Rabi model with a Stark term: fifth level of a sector

A doublet (σz = ±1, σ₊ = σ₋† = |↑⟩⟨↓|) couples to an untruncated oscillator a. In units of a's quantum,
H = a†a + σz − 0.1σz a†a + 0.2(a + a†)(σ₊ + σ₋).
Enclose the fifth-lowest eigenvalue E among the states that H connects to |0,↓⟩ (no quanta).

Bounds are rounded outwards (lower ones down, upper ones up). Gaps and percentage errors come from the printed numbers.

aσ₊ annihilates |0,↓⟩, and a†σ₊ and a†σ₋ alternately generate |0,↓⟩, |1,↑⟩, |2,↓⟩, |3,↑⟩, |4,↓⟩, …. In this chain d(n) = ⟨n|H|n⟩ and β(n) = ⟨n−1|H|n⟩², counting sites from 0.
|2j,↓⟩: d(2j) = 2j − 1 + 0.1(2j) = 2.2j − 1, β(2j) = 0.04(2j).
|2j+1,↑⟩: d(2j+1) = (2j+1) + 1 − 0.1(2j+1) = 1.8j + 1.9, β(2j+1) = 0.04(2j+1).
Thus d = −1, 1.9, 1.2, 3.7, 3.4, 5.5, 5.6, 7.3, … and β = 0, 0.04, 0.08, 0.12, 0.16, 0.2, 0.24, 0.28, ….

For any weight q > 0, a link can lower the energy by at most qψ(n)² + (β/q)ψ(n−1)², by a completed square. So H ≥ diag R, with R(n) = d(n) − q(n) − β(n+1)/q(n+1) and q(0) = 0. For the tail, q(2j) = 0.2(2j) and q(2j+1) = 0.2(2j+1) give
R(2j) = 2.2j − 1 − 0.2(2j) − 0.2 = 1.8j − 1.2,
R(2j+1) = 1.8j + 1.9 − 0.2(2j+1) − 0.2 = 1.4j + 1.5.
Beyond site 7, R(n) ≥ R(8) = 6 ≥ x = 3.967, so there the pivots of H − x, eliminated inwards by p(n) = d(n) − x − β(n+1)/p(n+1), are at least q(n). From q(8) = 1.6, rounding down:
p(7): 3.333 − 0.32/1.6 → 3.133
p(6): 1.633 − 0.28/3.133 → 1.543
p(5): 1.533 − 0.24/1.543 → 1.377
p(4): −0.567 − 0.2/1.377 → −0.713
p(3): −0.267 + 0.16/0.713 → −0.043
p(2): −2.767 + 0.12/0.043 → 0.023
p(1): −2.067 − 0.08/0.023 → −5.546
p(0): −4.967 + 0.04/5.546 → −4.96
With four negative pivots, Sylvester's law of inertia allows at most four levels below x, so E ≥ 3.967.

Cutting the chain after site 7 can only raise each level (Ritz). At x = 3.969, rounding up:
p(7): 3.331 → 3.331
p(6): 1.631 − 0.28/3.331 → 1.547
p(5): 1.531 − 0.24/1.547 → 1.376
p(4): −0.569 − 0.2/1.376 → −0.714
p(3): −0.269 + 0.16/0.714 → −0.044
p(2): −2.769 + 0.12/0.044 → −0.041
p(1): −2.069 + 0.08/0.041 → −0.117
p(0): −4.969 + 0.04/0.117 → −4.627
Five are negative, so E < 3.969.

Likewise, with more digits and enough sites to converge, for levels 1 to 6:
level | uncoupled | lower | upper
1 | −1 | −1.0140 | −1.0139
2 | 1.2 | 1.0602 | 1.0603
3 | 1.9 | 2.0041 | 2.0042
4 | 3.4 | 3.0805 | 3.0806
5 | 3.7 | 3.9682 | 3.9683
6 | 5.5 | 5.0528 | 5.0529
Levels 4 and 5 stay at least 0.887 apart.

Levels 4 to 6 have the mean spacing D ≈ 0.986. Each row is a separate certificate, whose pivots keep more digits than the worked ones.
last site kept | lower (pivots) | upper (chain cut there) | gap/D | time
4 | 3.955 | 4.007 | 0.053 | 3 ms
5 | 3.9670 | 3.9717 | 0.0048 | 3 ms
6 | 3.96790 | 3.96841 | 5.2e-4 | 4 ms
7 | 3.968203 | 3.968217 | 1.4e-5 | 4 ms
8 | 3.96821054 | 3.96821085 | 3.1e-7 | 4 ms
9 | 3.9682107359 | 3.9682107402 | 4.4e-9 | 4 ms

The uncertified eigenvector's largest weights are 73.1% on |3,↑⟩, 23.0% on |4,↓⟩ and 2.4% on |5,↑⟩, with ⟨a†a⟩ ≈ 3.27 and ⟨σz⟩ ≈ 0.512. Second-order perturbation theory about site 3 gives 3.7 + 0.12/2.5 + 0.16/0.3 ≈ 4.281, which is too high by 32% of D.